A donor with 43 nuclei, in a field

An electron spin 1/2 has H = 200 Sᶻ + Σ A S·I (model values, MHz) with 1 × ²⁰⁹Bi (I = 9/2, A = 60), 6 × ²⁹Si (I = 1/2, A = 30), 12 × ²⁹Si (I = 1/2, A = 8) and 24 × ²⁹Si (I = 1/2, A = 5). Bound the lowest energy E at M = Sᶻ + Σ Iᶻ = −18, 0 and 18.

Bounds are rounded outwards (lower ones down, upper ones up), and the pieces' minima and the coefficients in Hψ/ψ are rounded down. Gains and percentages come from the printed bounds.

A star of bonds has no sign problem, so by Perron–Frobenius each group's total spin K is maximal in the lowest state, K = (9/2, 3, 6, 12). Give each a piece A S·K + βSᶻ − μm, with m = Sᶻ + Kᶻ. These sum to H − μM if Σβ = 200 + 3μ, and then E ≥ μM + the sum of their minima. Their lower Breit–Rabi levels are −A/4 − μm − ½√(A²(K+½)² + 2Aβm + β²), or AK/2 ± β/2 − μm in the stretched states m = ±(K+½). With μ = 0, β = (118, 71, 11, 0) gives E ≥ −215.353 − 89.226 − 32.794 − 32.500 = −369.873 at every M.

Barta's bound is E ≥ min Hψ/ψ for any ψ > 0, with the off-diagonal elements made negative. View a group as 2K qubits with n up, and take ψ = Π zⁿ. To the diagonal energy, flip-flops add −Σ|A|z(2K − n)/2 with the electron up, and −Σ|A|n/(2z) with it down.

M = −18. The basis state Sᶻ = 1/2, Kᶻ = (−9/2, −3, −6, −5) gives E ≤ (200 − 60×9/2 − 30×3 − 8×6 − 5×5)/2 = −116.5. With μ = −5 the minima are:
  A = 60, β = 50, at m = 0: −15 − ½√(300² + 50²) ≥ −167.070
  A = 30, β = 34, at m = −1/2: −7.5 − 2.5 − ½√(105² − 1020 + 34²) ≥ −62.823
  A = 8, β = 42, at m = −9/2: −2 − 22.5 − ½√(52² − 3024 + 42²) ≥ −43.500
  A = 5, β = 59, at m = −23/2: −1.25 − 57.5 − ½√(62.5² − 6785 + 59²) ≥ −71.021
So E ≥ −167.070 − 62.823 − 43.500 − 71.021 + 90 = −254.414. With z = (0.87, 0.3, 0.066, 0.04), Hψ/ψ is at least:
  electron up, Σn = 7: −401.468 + 56.1n₁ + 19.5n₂ + 4.264n₃ + 2.6n₄, least at (0, 0, 0, 7): −383.268
  electron down, Σn = 8: 134 − 64.483n₁ − 65n₂ − 64.607n₃ − 65n₄, least at (0, 6, 0, 2): −386
So E ≥ −386 by Barta. Diagonalizing 280 states certifies [−224.573, −224.572], with ⟨Kᶻ⟩ ≈ (−0.47, −1.01, −5.18, −11.29).

M = 0. The basis state Sᶻ = −1/2, Kᶻ = (9/2, 3, 5, −12) gives E ≤ −(200 + 60×9/2 + 30×3 + 8×5 − 5×12)/2 = −270. With μ = −2.8 the minima are:
  A = 60, β = 30, at m = 3: −15 + 8.4 − ½√(300² + 10800 + 30²) ≥ −166.053
  A = 30, β = 22.6, at m = 5/2: −7.5 + 7 − ½√(105² + 3390 + 22.6²) ≥ −61.586
  A = 8, β = 51, at m = 1/2: −2 + 1.4 − ½√(52² + 408 + 51²) ≥ −38.393
  A = 5, β = 88, at m = −13/2: −1.25 − 18.2 − ½√(62.5² − 5720 + 88²) ≥ −57.955
So E ≥ −166.053 − 61.586 − 38.393 − 57.955 = −323.987. With z = (1.3, 1.3, 1.3, 1), Hψ/ψ is at least:
  electron up, Σn = 25: −724.4 + 69n₁ + 34.5n₂ + 9.2n₃ + 5n₄, least at (0, 0, 1, 24): −595.2
  electron down, Σn = 26: 134 − 53.077n₁ − 26.539n₂ − 7.077n₃ − 5n₄, least at (9, 6, 11, 0): −580.774
So E ≥ −595.2 by Barta. Diagonalizing 1810 states certifies [−297.80, −297.79], with ⟨Kᶻ⟩ ≈ (3.42, 2.15, 0.88, −6.07).

M = 18. The basis state Sᶻ = −1/2, Kᶻ = (9/2, 3, 6, 5) gives E ≤ −(200 + 60×9/2 + 30×3 + 8×6 + 5×5)/2 = −316.5. With μ = −1.5 the minima are:
  A = 60, β = 57, at m = 4: −15 + 6 − ½√(300² + 27360 + 57²) ≥ −182.645
  A = 30, β = 46.5, at m = 5/2: −7.5 + 3.75 − ½√(105² + 6975 + 46.5²) ≥ −74.747
  A = 8, β = 27, at m = 9/2: −2 + 6.75 − ½√(52² + 1944 + 27²) ≥ −31.915
  A = 5, β = 65, at m = 11/2: −1.25 + 8.25 − ½√(62.5² + 3575 + 65²) ≥ −47.098
So E ≥ −182.645 − 74.747 − 31.915 − 47.098 − 27 = −363.405. With z = (2.28, 5.57, 23.6, 38.4), Hψ/ψ is at least:
  electron up, Σn = 43: −4687.7 + 98.4n₁ + 98.55n₂ + 98.4n₃ + 98.5n₄, least at (9, 0, 12, 22): −454.3
  electron down, Σn = 44: 134 − 43.158n₁ − 17.693n₂ − 4.17n₃ − 2.566n₄, least at (9, 6, 12, 17): −454.242
So E ≥ −454.3 by Barta. Diagonalizing 280 states certifies [−336.79, −336.78], with ⟨Kᶻ⟩ ≈ (4.24, 2.82, 5.08, 6.31).

Each bound's distance from the upper end of E's enclosure, relative to that end's gain below the basis state. The last two bounds optimize a log ψ that is quadratic in the n's:
M | gain | pieces | Barta | quadratic, lower | quadratic, upper
−18 | 108.072 | 28% | 149% | −226.95 (2.2%) | −224.570 (<0.01%)
0 | 27.79 | 94% | 1070% | −316.82 (68%) | −297.39 (1.4%)
18 | 20.28 | 131% | 579% | −348.98 (60%) | −336.48 (1.5%)